Closed-walk bounds for the Γ-matrix Kitaev model on the stacked Lieb lattice, K = (1, 3, 2)

Eight-level systems, each with seven anticommuting Hermitian matrices Γ that square to 1, sit on the infinite stacked Lieb lattice (identical layers directly above each other). Its 3D cell has three sites (A, B1, B2), and B1(0,1,0) is B1 shifted by (0,1,0) cells. Each cell's seven bonds form three symmetry classes:
class 1, K₁ = 1: A–B1, A–B1(0,1,0), A–B2, A–B2(1,0,0) (in a layer, making sheets)
class 2, K₂ = 3: A–A(0,0,1) (between layers, making chains)
class 3, K₃ = 2: B1–B1(0,0,1), B2–B2(0,0,1) (between layers, making chains)
A site uses a different Γ for each of its bonds in H = Σ K ΓᵢΓⱼ. Bound the ground-state energy per site, e, without assuming a flux sector.

Bounds are rounded outwards (lower ones down, upper ones up), and any percentage after “over” down. Gaps come from the printed bounds.

Kitaev's mapping turns H into free Majorana fermions with conserved bond signs uᵢⱼ = −uⱼᵢ = ±1. For the best signs, e = −⟨|ε|⟩/2, averaged over the eigenvalues ε of Mᵢⱼ = iKuᵢⱼ. Row sums show |ε| ≤ 10. The moments μₙ = ⟨εⁿ⟩ count closed walks, and odd loops cancel against their reverses. Let w₁, w₂, w₃, w₄, w₅ be the mean product of iu around these loops, from −1 (π flux) to 1:
w₁: A–B1–B1(0,0,1)–A(0,0,1), four squares a cell
w₂: A–B1–B1(0,0,1)–B1(0,0,2)–A(0,0,2)–A(0,0,1), four hexagons a cell
w₃: A–A(0,0,1)–B1(0,1,1)–A(0,1,1)–A(0,1,0)–B1(0,1,0), two hexagons a cell
w₄: A–B1–B1(0,0,1)–A(0,0,1)–B2(0,0,1)–B2, four hexagons a cell
w₅: A–B1–B1(0,0,1)–A(0,0,1)–B1(0,1,1)–B1(0,1,0), two hexagons a cell
With ΣK² = 22 at A and 10 at B1,
  μ₂ = 14
  μ₄ = 378 + 64w₁
  μ₆ = 12988 + 4704w₁ + 576w₂ + 72w₃ + 64w₄ + 32w₅
  μ₈ = 499946 + 270464w₁ + 52992w₂ + 8640w₃ + 6912w₄ + 3456w₅ + (53680/3)v
where −1 ≤ v ≤ 1 averages the 73 further loops a cell that 8 steps can trace.

Cauchy–Schwarz gives e ≥ −√μ₂/2 ≥ −1.8709. An even polynomial that touches t = |ε| from above at 3 and 6 uses more:
  32076 + 6075t² − 108t⁴ + t⁶ − 26244t = (t − 3)²(t − 6)²(99 + 18t + t²) ≥ 0.
Averaging gives 26244⟨|ε|⟩ ≤ 89290 − 2208w₁ + 576w₂ + 72w₃ + 64w₄ + 32w₅, which is at most 92242, at w₁ = −1, w₂ = 1, w₃ = 1, w₄ = 1 and w₅ = 1. So e ≥ −46121/26244 > −1.7574.

For a trial sector, take u = 1 along each bond as listed, but −1 on A–B2, A–A(0,0,1) and A(0,1,0)–A(0,1,1), repeated by (1,1,0), (1,−1,0) and (0,0,1). Then w₁ = −1, w₂ = 1, w₃ = 1, w₄ = 1 and w₅ = 1, and this sector has μ₄ = 314 and μ₆ = 9028. Hölder's inequality gives e ≤ −√(μ₂³/μ₄)/2 ≤ −1.4780, and polynomials under |ε| of degree 8 and 32 give −1.6470 and −1.7111. An uncertified band sum is −1.7152.

Any even polynomial above |ε| on [0, 10] bounds e from below once every loop is given its worst flux. A linear program picks one of each degree, and Sturm's theorem checks it. The last two columns describe the uncertified optimum, and like the gap they use the loop relations.
degree | loop types | e ≥ | with loop relations | relative gap to −1.7111 | touches at t | w₁, w₂, w₃, w₄
2 | 0 | −1.8709 | −1.8709 | 9.3% | 3.7 | –
4 | 1 | −1.8275 | −1.8275 | 6.8% | 3.6, 10.0 | −1
6 | 5 | −1.7546 | −1.7546 | 2.5% | 2.7, 5.6 | −1, 1, 1, 1
8 | 18 | −1.7538 | −1.7497 | 2.3% | 2.6, 5.5, 10.0 | −1, 1, 1, 1
10 | 80 | −1.7515 | −1.7310 | 1.2% | 2.0, 4.1, 6.2 | −1, 1, 1, 1
The 2452 loop relations at degree 10 are among the linear inequalities that follow when two loops' signs fix that of a third.

The best lower bound is the table's entry for degree 10 with loop relations, from a separate polynomial that isn't printed. So −1.7310 ≤ e ≤ −1.7111. At degree 10 with the loop relations, w₁ ≥ −0.57 would force e ≥ −1.7106, so over 78% of those squares have π flux; and w₂ ≤ 0.5 would force e ≥ −1.7109, so over 75% of those hexagons have zero flux; and w₃ ≤ 0.23 would force e ≥ −1.7109, so over 61% of those hexagons have zero flux. Only w₁, w₂ and w₃ were tested in this way.